Weighted clusters for the spin-1 Heisenberg model on a modulated checkerboard lattice, J = (0.8, 1, 0.4, 0.4)

Spins 1 sit on an infinite checkerboard lattice with a periodic pattern of couplings. Its 2D cell has two sites (A1, A2), and A1(0,1) is A1 shifted by (0,1) cells. Each cell's six bonds form four symmetry classes:
class 1, J₁ = 0.8: A1–A2 (making dimers)
class 2, J₂ = 1: A1–A1(0,1), A2–A2(1,0) (making chains)
class 3, J₃ = 0.4: A1–A2(−1,0), A1–A2(0,−1) (making chains)
class 4, J₄ = 0.4: A1–A2(−1,−1) (making dimers)
H = Σ J Sᵢ·Sⱼ counts each bond once, with ħ = 1. Bound the ground-state energy per site, e.

Bounds are rounded outwards (lower ones down, upper ones up). Gaps and percentages come from the printed numbers.

Let c₁, c₂, c₃, c₄ be the means of ⟨S·S⟩ over each class. Then e = 0.4 c₁ + c₂ + 0.4 c₃ + 0.2 c₄. Adding angular momenta shows 2c₂ ≥ −3 on a two-arm star (A1, A1(0,1), A1(0,−1)), c₁ + 2c₂ ≥ −4 on a three-arm star (A1, A2, A1(0,1), A1(0,−1)) and c₁ + 2c₂ + 2c₃ + c₄ ≥ −4 on a tetrahedron (A1, A2, A1(0,1), A2(−1,0)). Multiplying by 0.1, 0.2 and 0.2 and summing gives e ≥ −1.9000.

Any state bounds e from above. These repeat a unit along the given cell vectors, perhaps with commuting or disjoint gates on top, so that interval arithmetic can evaluate them on the infinite lattice.
optimized unit | repeated by | e ≤
four unentangled spins | (1,1) (1,−1) | −1.2 + 10⁻⁶
four spins with 12 commuting gates exp(−iθSᶻSᶻ), one a bond, in local axes | (1,1) (1,−1) | −1.4777
two 10-site clusters | (3,−1) (1,3) | −1.4133
one 8-site cluster joined by four 2-site gates | (2,0) (0,2) | −1.5284

For Anderson's cluster bound, spread one cell's total couplings, 0.8 for c₁, 2 for c₂, 0.8 for c₃ and 0.4 for c₄, over the matching terms in a cluster, to make an operator W. Averaged over its symmetry copies, ⟨W⟩ = 2e in the ground state, so e ≥ λ/2 for its lowest eigenvalue λ. The weights can be tuned, and other terms added with weights that cancel over equivalent places, since neither changes that average. These are five of 38 clusters tried with tuned weights, each the best trade-off of bound and simplicity in its size range, except IV, picked as a weaker contrast:
I, A1 with four of its six neighbours: A1, A2(−1,0), A2, A1(0,1), A1(0,−1)
II, A1 with five of its six neighbours: A1, A2(−1,−1), A2(0,−1), A1(0,−1), A2, A1(0,1)
III, A1 with its six neighbours and one further site: A1, A2(−1,−1), A2(0,−1), A1(0,−1), A2(−1,0), A2, A1(0,1), A1(−1,−1)
IV, a tetrahedron with four of its twelve neighbours: A1, A2, A1(0,1), A2(−1,0), A1(−1,1), A2(−1,1), A1(−1,0), A2(0,1)
V, a tetrahedron with six of its twelve neighbours: A1, A2, A1(0,1), A2(−1,0), A1(−1,1), A2(−1,1), A1(−1,0), A2(0,1), A1(0,2), A2(−2,0)

The table has certified lower bounds on e, with the number of free weights in brackets. The gap is from a row's best bound to the best trial state's energy, relative to that energy's magnitude, 1.5284.
cluster | sites | bonds by class | equal weights | tuned weights | added pair terms | added four-site terms | gap | seconds
I | 5 | 1+3+2+1 | −1.8052 | −1.7624 (3) | −1.7624 (6) | none free | 15% | 0.2
II | 6 | 2+3+3+1 | −1.7978 | −1.6488 (5) | −1.6477 (10) | none free | 7.8% | 0.4
III | 8 | 3+4+4+2 | −1.8970 | −1.6488 (9) | −1.6473 (28) | −1.6466 (49) | 7.7% | 10
IV | 8 | 4+4+4+1 | −2.0778 | −2.0367 (4) | −2.0367 (12) | −2.0366 (15) | 33% | 1
V | 10 | 4+6+6+3 | −1.7896 | −1.6466 (7) | −1.6402 (20) | not run | 7.3% | 35
On V, tuned weights close 55% of the gap from −1.7896 and added pair terms 2.5%. The 6 sites of II beat the 8 of IV by 0.3889.

Number the sites of II from 1 to 6. Each row's terms share its weight evenly.
for | terms | equal weight | mean in a ground state of that W | tuned weight
c₁ | 1–5 | 0.4 | −0.148 | 0.71
c₁ | 3–4 | 0.4 | −0.919 | 0.09
c₂ | 1–4 | 2/3 | −1.494 | 0.975
c₂ | 1–6 | 2/3 | −1.151 | 0.99
c₂ | 2–3 | 2/3 | −1.838 | 0.035
c₃ | 1–3 | 4/15 | 0.656 | 0.123
c₃ | 2–4 | 4/15 | 0.766 | 0.273
c₃ | 5–6 | 4/15 | −0.992 | 0.404
c₄ | 1–2 | 0.4 | −0.738 | 0.4
Equal weights let c₃ be −0.992 on 5–6 but 0.766 on the equivalent 2–4. Tuning gives these two terms the weights 0.40 and 0.27, and both means become 0.813 in a mixture of the tuned W's lowest states. For total Sᶻ = 0, 1, 2, 3, 4, W's lowest levels are −3.2979, −3.2979, −3.2975, −3.2974, −3.2332, and no other sector goes below the least of them. With these rounded weights, interval Cholesky factorization proves W ≥ −3.2979, so e ≥ −1.6490. The table's −1.6488 comes from a separate certificate, with the weights tuned to seven decimals.

That optimum still tells apart operators that the lattice makes equivalent. Added terms equalize the set below, the best of up to four tried, using two of the five further free weights.
added terms | mean beforehand | weight
(S·S)² on 1–3 | 1.045 | 0.055
(S·S)² on 2–4 | 1.015 | 0.05
(S·S)² on 5–6 | 1.005 | −0.105
The nine earlier weights are now 0.722, 0.078, 0.979, 0.994, 0.027, 0.12, 0.274, 0.406, 0.4. With this rounding, W ≥ −3.2962, so e ≥ −1.6481, a gain of 0.0009. The table's −1.6477 comes from a separate certificate, with all ten free weights tuned to seven decimals.

The best lower bound is the table's entry for V with added pair terms, whose certificate isn't printed. So −1.6402 ≤ e ≤ −1.5284, which is 0.3284 to 0.4402 below the unentangled state's −1.2. Diagonalizing 12 sites with periods (2,2) (1,−2) gives an uncertified −1.3210, which the upper bound rules out for the infinite lattice.
uncertified mean | optimum of cluster V | best trial state | difference × coefficient in e
c₁ | −1.0431 | −1.0396 | 0.0014
c₂ | −1.3746 | −1.2726 | 0.1020
c₃ | 0.7718 | 0.7598 | −0.0048
c₄ | −0.7854 | −0.7199 | 0.0131
The last column adds up to 0.1117, which differs from cluster V's gap of 0.1118 owing to rounding.

Retuning cluster II, without added terms, at other values of J₁ gives these bounds, beside its uncertified means:
J₁ | e ≥ | c₁ | c₂ | c₃ | c₄
0.2 | −1.5847 | 0.78 | −1.41 | −0.98 | 0.70
0.4 | −1.5334 | 0.12 | −1.46 | −0.31 | 0.13
0.6 | −1.5607 | −0.63 | −1.43 | 0.41 | −0.52
1 | −1.7683 | −1.27 | −1.33 | 0.96 | −0.92
1.2 | −1.9003 | −1.36 | −1.28 | 0.96 | −0.93
1.6 | −2.1873 | −1.50 | −1.18 | 0.93 | −0.91
Used as a trial state at another J₁, the original ground state has energy e + (0.5 c₁)(J₁ − 0.8), which can't be below that row's bound. Since e ≤ −1.5284, J₁ = 1.6 gives c₁ ≥ (−2.1873 + 1.5284)/0.4 ≥ −1.648 and J₁ = 0.4 gives c₁ ≤ (−1.5334 + 1.5284)/(−0.2) ≤ 0.025.